Quantum Max Cut on a 3-regular graph with 14 vertices and 21 edges

On 14 qubits, hᵢⱼ = (1 − SWAPᵢⱼ)/2 projects on a singlet. Bound the top eigenvalue λ of Σ hᵢⱼ over the 21 edges 1–2, 1–3, 1–5, 2–3, 2–9, 3–4, 4–5, 4–6, 5–6, 6–7, 7–8, 7–10, 8–9, 8–13, 9–10, 10–11, 11–12, 11–14, 12–13, 12–14, 13–14.

Bounds are rounded outwards (lower ones down, upper ones up). Percentages come from the printed bounds, and the share of λ that the matching achieves is rounded down.

Any state's score bounds λ from below. A maximum cut, {1,2,4,6,8,10,12,14} | {3,5,7,9,11,13}, misses 1–2, 4–6, 12–14, and scores 18/2 as a product state. Singlets on the matching 1–5, 2–3, 4–6, 7–10, 8–9, 11–14, 12–13 leave 1/4 on the other edges, and score 7 + 14/4 = 10.5.

From above, a star of d edges has Σh ≤ (d+1)/2, so the positive parts of 2⟨h⟩ − 1 form a fractional matching. Its dual, yᵢ + yⱼ ≥ 1 with y = 1/2 on every vertex, gives λ ≤ (21 + 7)/2 = 14.

Squares of Hermitian operators are nonnegative, and expand by h² = h and {hᵢⱼ, hᵢₖ} = (hᵢⱼ + hᵢₖ − hⱼₖ)/2. Images are under the 16 symmetries generated by (12 14), (8 10)(11 13), (1 3)(4 5) and (1 4)(2 6)(3 5)(7 9).
  (4 − 2h₁,₂ − h₁,₃ − 3h₁,₅)² = 16 − 8h₁,₂ − 4.5h₁,₃ − 10.5h₁,₅ − h₂,₃ − 3h₂,₅ − 1.5h₃,₅, weight 4, 4 images
  (7 − 3(h₇,₈ + h₈,₉) − 4h₈,₁₃)² = 49 − 22.5(h₇,₈ + h₈,₉) − 28h₈,₁₃ − 4.5h₇,₉ − 6(h₇,₁₃ + h₉,₁₃), weight 1, 2 images
  (5 − 3h₂,₉ − 2(h₈,₉ + h₉,₁₀))² = 25 − 15h₂,₉ − 11(h₈,₉ + h₉,₁₀) − 3(h₂,₈ + h₂,₁₀) − 2h₈,₁₀, weight 6, 2 images
  (2 − (h₈,₁₃ + h₁₂,₁₃ + h₁₃,₁₄))² = 4 − 2(h₈,₁₃ + h₁₂,₁₃ + h₁₃,₁₄) − 0.5(h₈,₁₂ + h₈,₁₄ + h₁₂,₁₄), weight 30, 2 images
  (3 − 2(h₁,₂ + h₁,₃ + h₂,₃))² = 9 − 6(h₁,₂ + h₁,₃ + h₂,₃), weight 9, 2 images
  (3 − 2(h₁₁,₁₂ + h₁₁,₁₄ + h₁₂,₁₄))² = 9 − 6(h₁₁,₁₂ + h₁₁,₁₄ + h₁₂,₁₄), weight 5, 2 images
The weighted sum is ≥ 0, with constant 4×4×16 + 2×49 + 2×6×25 + 2×30×4 + 2×9×9 + 2×5×9 = 1146. Dropping non-edges, each coefficient of −h should reach 90:
  1–2, 2–3, 4–6, 5–6: 4×8 + 4×1 + 9×6 = 90
  1–3, 4–5: 2×4×4.5 + 9×6 = 90
  1–5, 3–4: 2×4×10.5 = 84, short by 6 each
  2–9, 6–7: 6×15 = 90
  7–8, 7–10, 8–9, 9–10: 22.5 + 6×11 = 88.5, short by 1.5 each
  8–13, 10–11: 28 + 30×2 = 88, short by 2 each
  11–12, 11–14, 12–13, 13–14: 30×2 + 5×6 = 90
  12–14: 2×30×0.5 + 2×5×6 = 90
Since h ≤ 1, λ ≤ (1146 + 22)/90 < 12.9778.

Diagonalization certifies 11.8824 ≤ λ ≤ 11.8825. Measured from the lower end, the stars are 18% off and these squares 9.2%. At level k of a hierarchy, a semidefinite program finds the best sum of squares of degree-k polynomials in Paulis or swaps:
  Pauli level 1 (27 moments): λ ≤ 16.8751, 42% off
  swap level 1 (489 moments, 0.2 s): λ ≤ 12.3006, 3.5% off
  Pauli level 2 (489 moments, 0.5 s): λ ≤ 12.0438, 1.4% off
  swap level 1 plus products of two edges (1658 moments, 3 s): λ ≤ 11.8918, 0.079% off

Uncertified ⟨h⟩ at swap level 1 (in brackets, the top eigenstate), for one edge of each symmetry class: 0.51 (0.59) on 1–2, 0.41 (0.26) on 1–3, 0.81 (0.80) on 1–5, 0.67 (0.38) on 2–9, 0.63 (0.70) on 7–8, 0.63 (0.49) on 8–13, 0.64 (0.72) on 11–12, 0.16 (0.00) on 12–14. The relaxation puts 4.049 on the 10 pairs within {1…5}, where a total spin ≥ 1/2 allows (5 − 1)(5 + 3)/8 = 4. That constraint with its symmetry images gives 12.2870, closing 3% of the gap.

Total spin 7 scores 0. For each lower total spin S, the top eigenvalue, and its bound from swap level 1 with ⟨hS²⟩ = S(S+1)⟨h⟩ imposed:
  S = 6, irrep [13,1], dimension 14 − 1 = 13: 2.789; bound 2.922
  S = 5, irrep [12,2], dimension 91 − 14 = 77: 5.266; bound 5.726
  S = 4, irrep [11,3], dimension 364 − 91 = 273: 7.566; bound 8.111
  S = 3, irrep [10,4], dimension 1001 − 364 = 637: 9.370; bound 9.925
  S = 2, irrep [9,5], dimension 2002 − 1001 = 1001: 10.719; bound 11.261
  S = 1, irrep [8,6], dimension 3003 − 2002 = 1001: 11.841; bound 12.129
  S = 0, irrep [7,7], dimension 3432 − 3003 = 429: 11.882; bound 12.226
Only S = 0 and 1 have bounds reaching λ.

By the printed squares alone, the matching achieves 10.5/12.9778 ≥ 80.9% of λ.